Two-dimensional C₂¹¹⁺ at a bond length of 3, odd in x: a lower bound from the local energy, built term by term

An electron moves in the xz plane around two fixed nuclei on the z axis: A, of charge 6, at z = −1.5, and B, of charge 6, at z = 1.5. Its distances are a from A and b from B. E is the lowest level that is odd in x. In atomic units, without the constant Coulomb energy between A and B,
  H = −∇²/2 + V, with V = −6/a − 6/b.
A large variational calculation gives E ≈ −9.99938 (computed), and the continuum for this symmetry starts at 0. The task is to prove a lower bound without a basis set.

The configurations are |a − b| ≤ 3 ≤ a + b. Let c = (a² + b² − 9)/(2ab), the cosine of the angle between the directions to A and B. The lowest state is unique and has no nodes beyond those that its symmetry forces, so it is χ times a function of a and b that is symmetric in a and b, where χ = x. As ∇²χ = 0, ∇²(χf) = χΔf, where Δf = ∇²f + 2∇χ·∇f/χ. Then
  |∇a|² = 1, |∇b|² = 1, ∇a·∇b = c, Δa = 3/a, Δb = 3/b.

The local energy of φ = χ exp(−S) is
  W = Hφ/φ = V + ΔS/2 − |∇S|²/2.
For any state ψ of this form, integration by parts gives ⟨ψ|H − W|ψ⟩ = ∫|∇ψ − ψ∇φ/φ|²/2 ≥ 0, so E ≥ inf W (Barta's inequality). Here S must be finite inside the region. It may have cusps, but no kink across a line, which would add a delta function to W. W is concave in the coefficients of S, so optimizing them is a convex problem with one constraint for each configuration, and only a few constraints are active. Adding a multiple of f to S changes W at the rate Δf/2 − ∇S·∇f. It can raise the best bound by at most its coefficient times the sum of these rates, weighted by the active constraints' Lagrange multipliers. Limits are for ε → 0⁺. Where W diverges, the constraint is that its leading coefficient is not negative, and the rates are those of that coefficient. The rates use the printed coefficients. Multipliers and optimized values are only computed. The multipliers add up to 1, apart from those where W diverges, and negligible ones are left out. “Proved” means that W ≥ the bound, with its denominators cleared, was verified rigorously for all configurations by Bernstein subdivision. Proved bounds are rounded down, and the gaps and their percentages come from the bounds and E as printed.

Start with S = α(a + b), for which
  W = 3(α − 4)/(2a) + 3(α − 4)/(2b) − α² − α²c.
With α = 4, E ≥ −32 is proved, which leaves a gap of 22 to the computed E.
At the optimum, the active constraints are:
  (1) a = 3.5, b = 0.5 (on the axis, on the side of B): W = −2α² + 24α/7 − 96/7, multiplier 1
  (2) a = 3 + ε, b = ε (at B): εW → 3α/2 − 6, multiplier 8.4
Constraint (1) lies on a = 3 + b, where
  W = 3(α − 4)/(2b) − 2α² + 3(α − 4)/(2(3 + b)).

Each new term comes from a scan of simple ones, with constants sized from the variational wave function. Every candidate in turn is added, with all the coefficients roughly optimized, and one is picked by how much of the gap it closes, with a penalty for a long Δf. The other candidates shown are sampled afterwards, favouring those that gain, but leaving out any that beat it or nearly tie. Pairs of the candidates shown are tried too, though some may be skipped. A pair is kept only if it looks clearly better than those tried that include the term picked and have no tiny coefficient. The search also tries dropping a term that it added earlier, or changing any constant in it. These tries are reported only when they are adopted.

Round 1. About 35 candidates are tried for a term βf, including these:
  f = (a − b)⁶, Δf = 18(a − b)⁵/a − 18(a − b)⁵/b + 60(1 − c)(a − b)⁴.
  f = ab, Δf = 3a/b + 3b/a + 2c. It makes ε²W → −2β² at a = 1/ε + 3, b = 1/ε, so β = 0.
  f = ln(3 + a² + b²), Δf = 4(21 + 2a² + 2b²)/(3 + a² + b²)².
  f = ln(20 + (a − b)²), Δf = 6(a − b)/(a(20 + (a − b)²)) − 6(a − b)/(b(20 + (a − b)²)) + 4(1 − c)/(20 + (a − b)²) + 8(a − b)²(c − 1)/(20 + (a − b)²)².
  f = ln(a² + b²), Δf = 4(9 + 2a² + 2b²)/(a² + b²)².
One more from the sample is left out, because its weighted sum of rates is unreliable.
With all the coefficients optimized again:
  f | rates at (1), (2) | weighted sum | best β | bound
  (a − b)⁶ | −3700, −2200 | −22000 | −0.0017 | −12.9
  ln(3 + a² + b²) | −3.7, 0 | −3.7 | no gain (meaning under about 1% of what is left to gain)
  ln(20 + (a − b)²) | −0.53, −0.31 | −3.1 | −9.7 | −10.3
  ln(a² + b²) | −4.7, 0 | −4.7 | no gain
Keep ln(20 + (a − b)²), so that S = α(a + b) + β ln(20 + (a − b)²).
With β = −9.7 and α = 2.07, E ≥ −10.31 is proved, which leaves a gap of 0.31.
At the optimum, the active constraint is:
  (1) a = 3.015, b = 0.369 (on the side of B): multiplier 1

Round 2. About 35 candidates are tried for a term γf, including these:
  f = ab/(1 + a + b), Δf = 3a/(b(1 + a + b)) + 3b/(a(1 + a + b)) + 2c/(1 + a + b) − a(5 + 2c)/(1 + a + b)² − b(5 + 2c)/(1 + a + b)² + 4ab(1 + c)/(1 + a + b)³.
  f = ab/(3 + a + b), Δf = −3(9 − 4a² + 2ab − 4b² − a³ − b³)/(ab(3 + a + b)²).
  f = ln(2 + (a − b)²), Δf = 6(a − b)/(a(2 + (a − b)²)) − 6(a − b)/(b(2 + (a − b)²)) + 4(1 − c)/(2 + (a − b)²) + 8(a − b)²(c − 1)/(2 + (a − b)²)².
  f = ln(2 + ab), Δf = −2(9 − 4a² − 4b² − a³b − ab³)/(ab(2 + ab)²).
  f = (a − b)⁶.
  f = ln(1 + a + b), Δf = 3/(a(1 + a + b)) + 3/(b(1 + a + b)) − 2(1 + c)/(1 + a + b)².
With all the coefficients optimized again:
  f | rate at (1) | best γ | bound
  ab/(1 + a + b) | −0.095 | −0.60 | −10.25
  ab/(3 + a + b) | −0.034 | −1.9 | −10.25
  ln(2 + (a − b)²) | −0.20 | −1.2 | −10.07
  ln(2 + ab) | −0.39 | −0.16 | −10.24
  (a − b)⁶ | 1200 | 0.00012 | −10.19
  ln(1 + a + b) | −0.057 | −0.60 | −10.27
Keep ln(2 + (a − b)²), so that S = α(a + b) + β ln(20 + (a − b)²) + γ ln(2 + (a − b)²).
With γ = −1.2, β = −6.37 and α = 2.04, E ≥ −10.075 is proved, which leaves a gap of 0.076.
At the optimum, the active constraints are:
  (1) a = 2.878, b = 0.514 (on the side of B): multiplier 0.78
  (2) a = 3.19, b = 0.19 (on the axis, on the side of B): multiplier 0.22

Round 3. Try other constants in the term ln(20 + (a − b)²), written as ln((a − b)² + k):
  k = 10: −10.111
  k = 50: −10.046
  k = 100: −10.042
Keep k = 100, so that S = α(a + b) + β ln(100 + (a − b)²) + γ ln(2 + (a − b)²).
With γ = −1.84, β = −17.71 and α = 2.04, E ≥ −10.044 is proved, which leaves a gap of 0.045.
At the optimum, the active constraints are:
  (1) a = 3.066, b = 0.324 (on the side of B): multiplier 0.77
  (2) a = 2.59, b = 0.79 (on the side of B): multiplier 0.23

Round 4. About 30 candidates are tried for a term δf, including these:
  f = a/(5 + a) + b/(5 + b), Δf = 3/(a(5 + a)) − 5/(5 + a)² + 2a/(5 + a)³ + 3/(b(5 + b)) − 5/(5 + b)² + 2b/(5 + b)³.
  f = ln(30 + a² + b²), Δf = 4(129 + 2a² + 2b²)/(30 + a² + b²)².
  f = 1/(a + b), Δf = −3/(a(a + b)²) − 3/(b(a + b)²) + 4(1 + c)/(a + b)³.
  f = ln(2 + ab).
  f = ln(1 + a + b).
  f = ln(a + b), Δf = 3/(a(a + b)) + 3/(b(a + b)) − 2(1 + c)/(a + b)².
With all the coefficients optimized again:
  f | rates at (1), (2) | weighted sum | best δ | bound
  a/(5 + a) + b/(5 + b) | 0.018, −0.15 | −0.021 | −0.94 | −10.025
  ln(30 + a² + b²) | −0.046, 0.24 | 0.020 | 1.3 | −10.021
  1/(a + b) | 0.064, 0.025 | 0.055 | 0.57 | −10.012
  ln(2 + ab) | 0.082, −1.1 | −0.19 | −0.032 | −10.037
  ln(1 + a + b) | −0.065, −0.017 | −0.054 | −0.61 | −10.008
  ln(a + b) | −0.11, −0.034 | −0.093 | −0.35 | −10.009
Keep ln(1 + a + b), so that S = α(a + b) + β ln(100 + (a − b)²) + γ ln(2 + (a − b)²) + δ ln(1 + a + b).
With δ = −0.61, γ = −1.834, β = −17.71 and α = 2.1797, E ≥ −10.0081 is proved, which leaves a gap of 0.0087.
At the optimum, the active constraints are:
  (1) a = 3.18, b = 0.44 (on the side of B): multiplier 0.59
  (2) a = 2.71, b = 0.91 (on the side of B): multiplier 0.28
  (3) a = 2.87, b = 0.13 (between A and B, on the side of B): multiplier 0.13
Constraint (3) lies on a = 1.5 + 0.5ℓ, b = 1.5 − 0.5ℓ for some ℓ, where
  W = 4β/(100 + ℓ²) + 6βℓ/((100 + ℓ²)(3 + ℓ)) − 6βℓ/((100 + ℓ²)(3 − ℓ)) − 8βℓ²/(100 + ℓ²)² + 4γ/(2 + ℓ²) + 6γℓ/((2 + ℓ²)(3 + ℓ)) − 6γℓ/((2 + ℓ²)(3 − ℓ)) − 8γℓ²/(2 + ℓ²)² + 3(4α + δ − 16)/(4(3 + ℓ)) + 3(4α + δ − 16)/(4(3 − ℓ)) − (4βℓ/(100 + ℓ²) + 4γℓ/(2 + ℓ²))²/2.

Round 5. About 20 candidates are tried for a term ηf, including these:
  f = a/(0.5 + a) + b/(0.5 + b), Δf = 3/(a(0.5 + a)) − 5/(0.5 + a)² + 2a/(0.5 + a)³ + 3/(b(0.5 + b)) − 5/(0.5 + b)² + 2b/(0.5 + b)³.
  f = (a − b)⁶.
  f = ln(3 + a² + b²).
  f = (a − b)²/(2 + (a − b)²), Δf = 4(18 − 35a² + 70ab − 35b²)/(ab(2 + a² − 2ab + b²)³).
With all the coefficients optimized again:
  f | rates at (1), (2), (3) | weighted sum | best η | bound
  a/(0.5 + a) + b/(0.5 + b) | −1.0, −0.71, 7.8 | 0.23 | no gain
  (a − b)⁶ | 120, 740, 440 | 340 | 0.0000087 | −10.0059
  ln(3 + a² + b²) | −0.73, 0.20, 2.5 | −0.050 | no gain
  (a − b)²/(2 + (a − b)²) | −0.154, 0.612, −0.576 | 0.0056 | 0.074 | −10.0076
Keep (a − b)⁶, so that S = α(a + b) + β ln(100 + (a − b)²) + γ ln(2 + (a − b)²) + δ ln(1 + a + b) + η(a − b)⁶.
With η = 0.000009, δ = −0.61, γ = −1.802, β = −18.23 and α = 2.1794, E ≥ −10.0061 is proved, which leaves a gap of 0.0067.
At the optimum, the active constraints are:
  (1) a = 2.853, b = 0.763 (on the side of B): multiplier 0.47
  (2) a = 3.2, b = 0.41 (on the side of B): multiplier 0.4
  (3) a = 2.895, b = 0.105 (between A and B, on the side of B): multiplier 0.11
  (4) a = 3.3, b = 0.3 (on the axis, on the side of B): multiplier 0.02

Round 6. About 20 candidates are tried for a term ζf, including these:
  f = a²/(2 + a²) + b²/(2 + b²), Δf = 8/(2 + a²) − 16a²/(2 + a²)² + 8a⁴/(2 + a²)³ + 8/(2 + b²) − 16b²/(2 + b²)² + 8b⁴/(2 + b²)³.
  f = ab/(3 + a + b).
  f = (a − b)²/(2 + (a − b)²).
  f = ab/(1 + a + b).
With all the coefficients optimized again:
  f | rates at (1), (2), (3), (4) | weighted sum | best ζ | bound
  a²/(2 + a²) + b²/(2 + b²) | −0.85, −0.027, 2.0, 0.31 | −0.18 | no gain
  ab/(3 + a + b) | −0.79, −0.27, 4.8, 0.35 | 0.056 | no gain
  (a − b)²/(2 + (a − b)²) | 0.358, −0.202, −0.872, −0.451 | −0.017 | −0.34 | −10.0041
  ab/(1 + a + b) | −1.1, −0.40, 7.1, 0.46 | 0.11 | no gain
Keep (a − b)²/(2 + (a − b)²), so that S = α(a + b) + β ln(100 + (a − b)²) + γ ln(2 + (a − b)²) + δ ln(1 + a + b) + η(a − b)⁶ + ζ(a − b)²/(2 + (a − b)²).
With ζ = −0.3, η = 0.000017, δ = −0.61, γ = −1.639, β = −19.52 and α = 2.17912, E ≥ −10.0043 is proved, which leaves a gap of 0.0049.
The search went further, but those steps are left out, as each gained little or was not proved.

In all, S = 2.17912(a + b) − 19.52 ln(100 + (a − b)²) − 1.639 ln(2 + (a − b)²) − 0.61 ln(1 + a + b) + 0.000017(a − b)⁶ − 0.3(a − b)²/(2 + (a − b)²)
gives E ≥ −10.0043. The gap is 0.022% of the first one, and 0.049% of the binding energy. Optimized, all the terms give −10.0041, and leaving out one that was added earlier would give:
  without ln(100 + (a − b)²): −10.046
  without ln(2 + (a − b)²): −10.063
  without ln(1 + a + b): −10.039
  without (a − b)⁶: −10.0076